Casimir bounds for a Heisenberg magnet on a graph of ten sites and 16 bonds

Site i has spin sᵢ and spin vector Sᵢ (ħ = 1). Enclose the lowest eigenvalue E₀ of
  (a) H = 3S₁·S₂ + 3S₁·S₃ + 3S₁·S₄ + 3S₁·S₅ + S₂·S₆ + S₃·S₆ + S₄·S₆ + S₅·S₆ + S₆·S₇ + S₆·S₈ + S₆·S₉ + S₆·S₁₀ + S₇·S₈ + S₇·S₁₀ + S₈·S₉ + S₉·S₁₀, with all spins 1/2
  (b) H = S₁·S₂ + S₁·S₃ + S₁·S₄ + S₁·S₅ + S₂·S₆ + S₃·S₆ + S₄·S₆ + S₅·S₆ + S₆·S₇ + S₆·S₈ + S₆·S₉ + S₆·S₁₀ + S₇·S₈ + S₇·S₁₀ + S₈·S₉ + S₉·S₁₀, with all spins 1
  (c) H = 3S₁·S₂ + 3S₁·S₃ + 3S₁·S₄ + 2S₁·S₅ + 2S₂·S₆ + 2S₃·S₆ + 2S₄·S₆ + 3S₅·S₆ + 2S₆·S₇ + S₆·S₈ + 3S₆·S₉ + S₆·S₁₀ + 2S₇·S₈ + S₇·S₁₀ + S₈·S₉ + S₉·S₁₀, with all spins 1/2

(a) Giving each term its own lowest eigenvalue, E₀ ≥ −18. Larger blocks can do better, and the addition of angular momenta solves some of them.

If the spins of two groups of sites add up to p ≥ q, the scalar product of their spin vectors is at least −q(p + 1). Allowing stars (a site with some of its neighbours), write H as the sum of the left sides in
  3S₁·(S₂ + S₃ + S₄ + S₅) ≥ −3·(1/2)·3 = −9/2
  S₆·(S₂ + S₃ + S₄ + S₅ + S₇ + S₈ + S₉ + S₁₀) ≥ −(1/2)·5 = −5/2
  S₈·(S₇ + S₉) ≥ −(1/2)·2 = −1
  S₁₀·(S₇ + S₉) ≥ −1
So E₀ ≥ −9.

Over all pairs of a group with total spin S, Σ Sᵢ·Sⱼ = [S(S+1) − Σ sᵢ(sᵢ+1)]/2. Allowing fully connected groups, write H as the sum of the left sides in
  3S₁·(S₂ + S₃ + S₄ + S₅) ≥ −9/2
  S₆·(S₂ + S₃ + S₄ + S₅) ≥ −(1/2)·3 = −3/2
  (1/2)S₈·(S₇ + S₉) ≥ −(1/2)·(1/2)·2 = −1/2
  (1/2)S₁₀·(S₇ + S₉) ≥ −1/2
  (1/2)[S₆·S₇ + S₆·S₈ + S₇·S₈] ≥ (1/2)(3/4 − 3·(3/4))/2 = −3/8
  (1/2)[S₆·S₇ + S₆·S₁₀ + S₇·S₁₀] ≥ −3/8
  (1/2)[S₆·S₈ + S₆·S₉ + S₈·S₉] ≥ −3/8
  (1/2)[S₆·S₉ + S₆·S₁₀ + S₉·S₁₀] ≥ −3/8
The shared terms add up: 1/2 + 1/2 = 1 for S₇·S₈, S₈·S₉, S₇·S₁₀, S₉·S₁₀, S₆·S₇, S₆·S₈, S₆·S₁₀, S₆·S₉. So E₀ ≥ −17/2 = −8.5. Allowing bipartite blocks (two groups with every bond between them) gains nothing.

For an upper bound, take the state with
  S₂ + S₃ + S₄ + S₅ (spin 2) and S₁ + S₆ (spin 1) coupled to spin 1 up, with scalar product −3 and ⟨S₁ᶻ⟩ = ⟨S₆ᶻ⟩ = −1/4, ⟨S₂ᶻ⟩ = ⟨S₃ᶻ⟩ = ⟨S₄ᶻ⟩ = ⟨S₅ᶻ⟩ = 3/8
  S₇ + S₉ (spin 1) and S₈ + S₁₀ (spin 1) coupled to spin 0, with scalar product −2
In a group of sites at its largest spin p, Sᵢ acts as sᵢ/p times the group's spin, and an inner bond gives sᵢsⱼ. The moments follow from a rule: if spins p and q are coupled to total spin S with Sᶻ = S, the first has the mean z component [S(S+1) + p(p+1) − q(q+1)]/(2S + 2). A bond between separate factors of the state gives ⟨Sᵢᶻ⟩⟨Sⱼᶻ⟩. This gives ⟨H⟩ = 3·(−3/8) + 3·(−3/8) + 3·(−3/8) + 3·(−3/8) − 3/8 − 3/8 − 3/8 − 3/8 − 1/2 − 1/2 − 1/2 − 1/2 = −8.

Hence −8.5 ≤ E₀ ≤ −8, a gap of 6.3% of the trial energy's depth below the spectrum's mean (at 0). Numerically (uncertified) E₀ ≈ −8.0000, so the lower bound has all of the slack.

(b) Term by term, E₀ ≥ −32.

Allowing stars, write H as the sum of the left sides in
  S₁·(S₂ + S₃ + S₄ + S₅) ≥ −1·5 = −5
  S₆·(S₂ + S₃ + S₄ + S₅ + S₇ + S₈ + S₉ + S₁₀) ≥ −1·9 = −9
  S₈·(S₇ + S₉) ≥ −1·3 = −3
  S₁₀·(S₇ + S₉) ≥ −3
So E₀ ≥ −20.

Allowing fully connected groups, write H as the sum of the left sides in
  S₁·(S₂ + S₃ + S₄ + S₅) ≥ −5
  S₆·(S₂ + S₃ + S₄ + S₅) ≥ −5
  (1/2)S₈·(S₇ + S₉) ≥ −(1/2)·1·3 = −3/2
  (1/2)S₁₀·(S₇ + S₉) ≥ −3/2
  (1/2)[S₆·S₇ + S₆·S₈ + S₇·S₈] ≥ (1/2)(0 − 3·2)/2 = −3/2
  (1/2)[S₆·S₇ + S₆·S₁₀ + S₇·S₁₀] ≥ −3/2
  (1/2)[S₆·S₈ + S₆·S₉ + S₈·S₉] ≥ −3/2
  (1/2)[S₆·S₉ + S₆·S₁₀ + S₉·S₁₀] ≥ −3/2
Here 1/2 + 1/2 = 1 for S₇·S₈, S₈·S₉, S₇·S₁₀, S₉·S₁₀, S₆·S₇, S₆·S₈, S₆·S₁₀, S₆·S₉. So E₀ ≥ −19. Allowing bipartite blocks gains nothing.

For an upper bound, take the state with
  S₂ + S₃ + S₄ + S₅ (spin 4) and S₁ + S₆ (spin 2) coupled to spin 2 up, with scalar product −10 and ⟨S₁ᶻ⟩ = ⟨S₆ᶻ⟩ = −2/3, ⟨S₂ᶻ⟩ = ⟨S₃ᶻ⟩ = ⟨S₄ᶻ⟩ = ⟨S₅ᶻ⟩ = 5/6
  S₇ + S₉ (spin 2) and S₈ + S₁₀ (spin 2) coupled to spin 0, with scalar product −6
This gives ⟨H⟩ = −5/4 − 5/4 − 5/4 − 5/4 − 5/4 − 5/4 − 5/4 − 5/4 − 3/2 − 3/2 − 3/2 − 3/2 = −16.

Hence −19 ≤ E₀ ≤ −16, a gap of 19% of the trial energy's depth below the spectrum's mean (at 0).

(c) Term by term, E₀ ≥ −24.

Allowing stars, write H as the sum of the left sides in
  S₅·S₆ ≥ −(1/2)·(3/2) = −3/4
  S₇·S₈ ≥ −3/4
  S₁·(S₂ + S₃ + S₄) ≥ −(1/2)·(5/2) = −5/4
  2S₁·(S₂ + S₃ + S₄ + S₅) ≥ −2·(1/2)·3 = −3
  S₆·(S₂ + S₃ + S₄ + S₅ + S₇ + S₉) ≥ −(1/2)·4 = −2
  S₆·(S₂ + S₃ + S₄ + S₅ + S₇ + S₈ + S₉ + S₁₀) ≥ −(1/2)·5 = −5/2
  S₇·(S₈ + S₁₀) ≥ −1
  S₉·(S₆ + S₈ + S₁₀) ≥ −5/4
Here 1 + 1 + 1 = 3 for S₅·S₆, S₆·S₉; 1 + 1 = 2 for S₇·S₈, S₂·S₆, S₃·S₆, S₄·S₆, S₆·S₇; 1 + 2 = 3 for S₁·S₂, S₁·S₃, S₁·S₄. So E₀ ≥ −25/2 = −12.5.

Allowing fully connected groups, write H as the sum of the left sides in
  S₅·S₆ ≥ −3/4
  S₁·(S₂ + S₃ + S₄) ≥ −5/4
  2S₁·(S₂ + S₃ + S₄ + S₅) ≥ −3
  (1/2)S₆·(S₂ + S₃ + S₄ + S₅) ≥ −(1/2)·(1/2)·3 = −3/4
  (3/2)S₆·(S₂ + S₃ + S₄ + S₅ + S₇ + S₉) ≥ −(3/2)·(1/2)·4 = −3
  S₇·(S₈ + S₁₀) ≥ −1
  (1/2)S₈·(S₇ + S₉) ≥ −1/2
  (1/2)[S₆·S₇ + S₆·S₈ + S₇·S₈] ≥ (1/2)(3/4 − 3·(3/4))/2 = −3/8
  (1/2)[S₆·S₈ + S₆·S₉ + S₈·S₉] ≥ −3/8
  S₆·S₉ + S₆·S₁₀ + S₉·S₁₀ ≥ (3/4 − 3·(3/4))/2 = −3/4
Here 1 + 1/2 + 3/2 = 3 for S₅·S₆; 1 + 2 = 3 for S₁·S₂, S₁·S₃, S₁·S₄; 1/2 + 3/2 = 2 for S₂·S₆, S₃·S₆, S₄·S₆; 3/2 + 1/2 = 2 for S₆·S₇; 3/2 + 1/2 + 1 = 3 for S₆·S₉; 1 + 1/2 + 1/2 = 2 for S₇·S₈; 1/2 + 1/2 = 1 for S₈·S₉, S₆·S₈. So E₀ ≥ −47/4 = −11.75. Allowing bipartite blocks gains nothing.

For an upper bound, take the state with
  S₂ + S₃ + S₄ + S₅ (spin 2) and S₁ + S₆ (spin 1) coupled to spin 1 up, with scalar product −3 and ⟨S₁ᶻ⟩ = ⟨S₆ᶻ⟩ = −1/4, ⟨S₂ᶻ⟩ = ⟨S₃ᶻ⟩ = ⟨S₄ᶻ⟩ = ⟨S₅ᶻ⟩ = 3/8
  S₇ + S₉ (spin 1) and S₈ + S₁₀ (spin 1) coupled to spin 0, with scalar product −2
This gives ⟨H⟩ = 3·(−3/8) + 3·(−3/8) + 3·(−3/8) + 2·(−3/8) + 2·(−3/8) + 2·(−3/8) + 2·(−3/8) + 3·(−3/8) + 2·(−1/2) − 1/2 − 1/2 − 1/2 = −10.

Hence −11.75 ≤ E₀ ≤ −10, a gap of 18% of the trial energy's depth below the spectrum's mean (at 0). Numerically E₀ ≈ −10.5523, so the lower bound has 68% of the slack.